Free energy of the general five-state clock model on the diamond lattice

The infinite diamond lattice has sites A and B in each cell (x,y,z). The bonds are A–B, A–B(−1,0,0), A–B(0,−1,0), A–B(0,0,−1) and their translates, where a bare letter means cell 0. Each site has an arrow at 0 to 4 times 72°. δᵢⱼ is 1 for parallel arrows, aᵢⱼ is 1 for arrows 72° apart, and both are otherwise 0. The Boltzmann weight has a factor (1/4)^δᵢⱼ · (3/2)^aᵢⱼ for each bond. Z sums these weights on a box of N sites with free boundaries. Bound p = lim (ln Z)/N, which is −βf per site.

Bounds are rounded outwards (lower ones down, upper ones up), and the gaps between them come from the printed numbers.

Give the states 0, 1, 2, 3, 4 independent probabilities (17/39, 1/117, 17/39, 7/117, 7/117) on A; (1/69, 37/69, 1/69, 5/23, 5/23) on B. By Gibbs–Bogoliubov, p is at least any state's entropy plus its mean log weight, here 1.11099 + 0.08646 ln(1/4) + 1.37000 ln(3/2), so p ≥ 1.5466.

Order the sites by z, then y, then x, then letter, and write the weight as a product of one factor W per site, which depends on that site and on a few earlier ones, its shield. Summing over the last site turns its W into a number R(shield), and so on backwards, so each site multiplies Z by between min R and max R. Moving a positive factor from some sites in one W to their translates in another leaves p unchanged, and can make R more even. Each site is numbered 0, and its shield 1, 2, … is the first k of its list, but always includes those before the semicolon, with which it interacts.
A: B(−1,0,0), B(0,−1,0), B(0,0,−1); B(1,−1,0), B(0,1,−1), B(1,0,−1), B(1,1,−1)
B: A; B(1,−1,0), B(0,1,−1), B(1,0,−1), B(−1,0,0), B(1,1,−1), B(2,−1,0)
Shield states are listed up to rotations and reflections of all the spins together.

With nothing moved, only the sites that interact with site 0 matter.
A: W = (1/4)^(δ₀₁ + δ₀₂ + δ₀₃) · (3/2)^(a₀₁ + a₀₂ + a₀₃), so R(000) = 1/64 + 2×27/8 + 2 = 561/64, R(001) = R(010) = R(011) = 3/32 + 9/16 + 3/2 + 1 + 9/4 = 173/32, R(002) = R(020) = R(022) = 1/16 + 27/8 + 1/4 + 3/2 + 9/4 = 119/16, R(012) = R(014) = R(021) = 2×3/8 + 9/16 + 2×3/2 = 69/16, R(013) = R(023) = R(024) = 2×3/8 + 2×9/4 + 1/4 = 11/2.
B: W = (1/4)^δ₀₁ · (3/2)^a₀₁, and R = 1/4 + 2×3/2 + 2 = 21/4 always.
Hence 69/16 × 21/4 ≤ e^(2p) ≤ 561/64 × 21/4, and 1.559 ≤ p ≤ 1.915.

At k = 2, move factors from 1,2 of A to 0,2 of B.
A: W = (1/4)^(δ₀₁ + δ₀₂ + δ₀₃) · (3/2)^(a₀₁ + a₀₂ + a₀₃) · (4/5)^δ₁₂, so R(000) = 561/80, R(001) = 173/40, R(002) = 119/20, R(010) = R(011) = 173/32, R(012) = R(014) = R(021) = 2×3/8 + 9/16 + 2×3/2 = 69/16, R(013) = R(023) = R(024) = 11/2, R(020) = R(022) = 1/16 + 27/8 + 1/4 + 3/2 + 9/4 = 119/16.
B: W = (1/4)^δ₀₁ · (3/2)^a₀₁ · (5/4)^δ₀₂, so R(00) = 5/16 + 2×3/2 + 2 = 85/16, R(01) = 1/4 + 15/8 + 2 + 3/2 = 45/8, R(02) = 1/4 + 2×3/2 + 5/4 + 1 = 11/2.
Hence 69/16 × 85/16 ≤ e^(2p) ≤ 119/16 × 45/8, and 1.565 ≤ p ≤ 1.867.

At k = 4, move factors from 1,2 of A to 0,2 of B; 1,3 of A to 0,4 of B and 2,3 of A to 0,3 of B.
A: W = (1/4)^(δ₀₁ + δ₀₂ + δ₀₃) · (3/2)^(a₀₁ + a₀₂ + a₀₃) · (7/8)^(δ₁₂ + δ₁₃ + δ₂₃) · (7/6)^(a₁₂ + a₁₃ + a₂₃). The 63 sums run from R(0120) = 2×0.510 + 0.766 + 2×2.042 = 5.870 to R(0020) = 0.0547 + 2.9531 + 0.2188 + 1.3125 + 1.9688 ≈ 6.508.
B: W = (1/4)^δ₀₁ · (3/2)^a₀₁ · (8/7)^(δ₀₂ + δ₀₃ + δ₀₄) · (6/7)^(a₀₂ + a₀₃ + a₀₄). The 63 sums run from R(0000) = 0.3732 + 2×0.9446 + 2 ≈ 4.262 to R(0111) = 0.157 + 2.239 + 0.630 + 1 + 1.500 = 5.526.
Hence, rounding outwards, 5.869 × 4.262 ≤ e^(2p) ≤ 6.508 × 5.527, and 1.609 ≤ p ≤ 1.792.

Next, arbitrary moved factors are optimized for each side separately, the lower one by a local search. The upper bound is then the Markov entropy decomposition, which replaces the entropy per site by that of a site given its shield. Gaps are relative to Δ = p − 1.3793, the gain over uniformly random states, which is 0.335 at the midpoint of the best bounds.
k | shield states | p ≥ | p ≤ | gap/Δ | time
1 | 14 | 1.605 | 1.915 | 93% | 0.2 s
2 | 16 | 1.614 | 1.827 | 64% | 0.3 s
3 | 26 | 1.629 | 1.826 | 59% | 0.3 s
4 | 126 | 1.667 | 1.759 | 27% | 0.6 s
5 | 626 | 1.673 | 1.754 | 24% | 3 s
6 | 3,126 | 1.687 | 1.741 | 16% | 50 s
7 | 15,626 | 1.688 | 1.740 | 16% | 42 s

Adding B(1,−1,0) for A and B(1,0,−1) for B at k = 4 divides the gap by 2.1. The Bethe approximation, 1.7070, is not excluded by the bounds. At k = 4, the upper bound is 1.915 with nothing moved, no better with one-site factors, 1.768 with pairs and 1.759 with triples, as with all factors.

The local distribution that attains the k = 7 upper bound has, uncertified, ⟨δᵢⱼ⟩ = 0.034 and ⟨aᵢⱼ⟩ = 0.636, against 0.043 and 0.685 in the product state. With the weight (3/2)^(aᵢⱼ) changed to w^(aᵢⱼ), the bounds on p are these.
w | product state ≥ | k = 4 ≥ | k = 4 ≤
8/7 | 1.202 | 1.395 | 1.433
5/4 | 1.309 | 1.483 | 1.534
4/3 | 1.390 | 1.547 | 1.611
3/2 | 1.546 | 1.667 | 1.759
5/3 | 1.695 | 1.794 | 1.902
2 | 1.970 | 2.047 | 2.169
3 | 2.653 | 2.715 | 2.840